Handy–Bessis bounds for a planar rotor in the potential 4 cos 2φ − cos 3φ

A planar rotor has H = n² + V in units of its rotational constant, with V = 4 cos 2φ − cos 3φ and n = −i d/dφ on functions of period 2π. V has local minima of −4.26 at φ ≈ ±1.74; a local maximum of 3.00 at φ = 0; a local maximum of 5.00 at φ = π. Bound the lowest level, E₀.

Bounds, including derived ones, are rounded outwards (lower ones down, upper ones up). Widths come from the printed numbers.

The lowest state has no node, so cₜ = ∫ψ cos tφ dφ are the moments of a positive measure. For a test function h, (H − E)h = R with
  R = −h″ + (4 cos 2φ − cos 3φ − E)h.
At E = E₀, ∫Rψ dφ = 0. Taking h = cos tφ gives
  −0.5cₜ₊₃ + 2cₜ₊₂ + [t² − E]cₜ + 2cₜ₋₂ − 0.5cₜ₋₃ = 0
With c₀ = 1, in terms of E, c₁ and c₂,
  c₃ = −E + 4c₂
  c₄ = −4E + 6c₁ − 2Ec₁ + 15c₂
  c₅ = 4 − 16E + 23c₁ − 8Ec₁ + 68c₂ − 2Ec₂
  c₆ = 15 − 82E + 2E² + 96c₁ − 32Ec₁ + 344c₂ − 16Ec₂
  c₇ = 60 − 456E + 16E² + 575c₁ − 204Ec₁ + 4E²c₁ + 1860c₂ − 94Ec₂

Their Toeplitz matrix must be positive. Where that fails, some h has R > 0, which the integral above forbids at E₀. At E = −1.7,
  h = 38 − 6 cos φ − 28 cos 2φ + 5 cos 3φ + 3 cos 4φ − cos 5φ
  h″ = 6 cos φ + 112 cos 2φ − 45 cos 3φ − 48 cos 4φ + 25 cos 5φ
  R = 6.1 − 5.7 cos φ + 1.9 cos 2φ + 1.5 cos 3φ + 0.1 cos 4φ − 2.7 cos 5φ + 3.5 cos 6φ − 3.5 cos 7φ + 0.5 cos 8φ
R is positive, with minimum 0.27 at φ ≈ ±0.909. As h > 0 too, the local energy E + R/h exceeds E, and E₀ > −1.7 (Barta).
At E = −1.588,
  h = 530.7 − 66 cos φ − 402 cos 2φ + 65 cos 3φ + 44 cos 4φ − 12.5 cos 5φ − 1.4 cos 6φ + cos 7φ
  h″ = 66 cos φ + 1608 cos 2φ − 585 cos 3φ − 704 cos 4φ + 312.5 cos 5φ + 50.4 cos 6φ − 49 cos 7φ
  R = 6.2516 + 6.192 cos φ + 3.674 cos 2φ + 1.22 cos 3φ − 0.428 cos 4φ + 0.65 cos 5φ + 2.8768 cos 6φ + 3.588 cos 7φ + 3.45 cos 8φ + 2.7 cos 9φ − 0.5 cos 10φ
R is positive, with minimum 0.25 at φ ≈ ±1.26. Also h > 0, so E₀ > −1.588.
At E = −1.45,
  h = −42.6 + 6 cos φ + 34 cos 2φ − 5.7 cos 3φ − 4 cos 4φ + cos 5φ
  h″ = −6 cos φ − 136 cos 2φ + 51.3 cos 3φ + 64 cos 4φ − 25 cos 5φ
  R = 9.08 + 0.3 cos φ + 3.4 cos 2φ − 2.965 cos 3φ − 4.8 cos 4φ − 1.95 cos 5φ − 5.15 cos 6φ + 4 cos 7φ − 0.5 cos 8φ
R is positive, with minimum 0.37 at φ ≈ ±2.15. Here h < 0, so the local energy E + R/h is below E, and E₀ < −1.45.
At E = −1.575,
  h = −527 + 69 cos φ + 402 cos 2φ − 65 cos 3φ − 44 cos 4φ + 12.5 cos 5φ + 1.4 cos 6φ − cos 7φ
  h″ = −69 cos φ − 1608 cos 2φ + 585 cos 3φ + 704 cos 4φ − 312.5 cos 5φ − 50.4 cos 6φ + 49 cos 7φ
  R = 6.475 + 6.675 cos φ + 4.4 cos 2φ + 1.925 cos 3φ − 0.5 cos 4φ − 0.8125 cos 5φ − 2.895 cos 6φ − 3.575 cos 7φ − 3.45 cos 8φ − 2.7 cos 9φ + 0.5 cos 10φ
R is positive, with minimum 0.50 at φ ≈ ±1.56. Here h < 0, so the local energy E + R/h is below E, and E₀ < −1.575.
The table has the best bounds found as more moments are used, each with an exactly checked h. Diagonalization guides the search for E. The interval's width is relative to the first excitation energy, E₁ − E₀ ≈ 0.120.

moments up to | largest parity block | E₀ | width | seconds
harmonic 4 | 3 | [−4.161, 3.401] | 63 | 0.04
harmonic 6 | 4 | [−2.460, 0.011] | 21 | 0.03
harmonic 8 | 5 | [−1.660, −1.490] | 1.4 | 0.04
harmonic 10 | 6 | [−1.5864, −1.5766] | 0.082 | 0.05
harmonic 12 | 7 | [−1.5823, −1.5807] | 0.013 | 0.05
harmonic 14 | 8 | [−1.581534, −1.581465] | 5.8×10⁻⁴ | 0.06
harmonic 16 | 9 | [−1.5815003, −1.5814989] | 1.2×10⁻⁵ | 0.09
harmonic 20 | 11 | [−1.581499581, −1.581499579] | 1.7×10⁻⁸ | 0.1

E₀ is concave in the coefficient of cos 3φ in V, with slope ⟨cos 3φ⟩. The same method gives E₀ ≥ −1.59551842 at −1.1 and E₀ ≥ −1.56876736 at −0.9. The chords to E₀ ≤ −1.581499579 at −1 put ⟨cos 3φ⟩ in [0.127, 0.141], and diagonalization gives 0.134.

Let E* be the lowest level for V = 2 cos 2φ − cos 3φ. With test functions h,
  R = −h″ + (2 cos 2φ − cos 3φ − E)h
  −0.5cₜ₊₃ + cₜ₊₂ + [t² − E]cₜ + cₜ₋₂ − 0.5cₜ₋₃ = 0
  c₃ = −E + 2c₂
  c₄ = −2E + 4c₁ − 2Ec₁ + 3c₂
  c₅ = 2 − 4E + 7c₁ − 4Ec₁ + 14c₂ − 2Ec₂
At E = −0.57,
  h = 74.8 − 9.2 cos φ − 34 cos 2φ + 9 cos 3φ + 1.7 cos 4φ − cos 5φ
  h″ = 9.2 cos φ + 136 cos 2φ − 81 cos 3φ − 27.2 cos 4φ + 25 cos 5φ
  R = 4.136 + 1.506 cos φ + 1.02 cos 2φ + 1.13 cos 3φ − 1.231 cos 4φ + 0.43 cos 5φ − 2.8 cos 6φ − 1.85 cos 7φ + 0.5 cos 8φ
R is positive, with minimum 0.088 at φ ≈ ±1.03. Also h > 0, so E* > −0.57.
At E = −0.47,
  h = −65.3 + 10 cos φ + 31 cos 2φ − 8 cos 3φ − 1.6 cos 4φ + cos 5φ
  h″ = −10 cos φ − 124 cos 2φ + 72 cos 3φ + 25.6 cos 4φ − 25 cos 5φ
  R = 4.309 + 2 cos φ + 0.87 cos 2φ + 0.54 cos 3φ − 0.352 cos 4φ + 1.97 cos 5φ + 2.4 cos 6φ + 1.8 cos 7φ − 0.5 cos 8φ
R is positive, with minimum 0.17 at φ ≈ ±1.55. Here h < 0, so the local energy E + R/h is below E, and E* < −0.47.
Moments up to harmonic 20 put E* in [−0.524141602, −0.524141601], and E* − E₀ in [1.057357977, 1.057357980].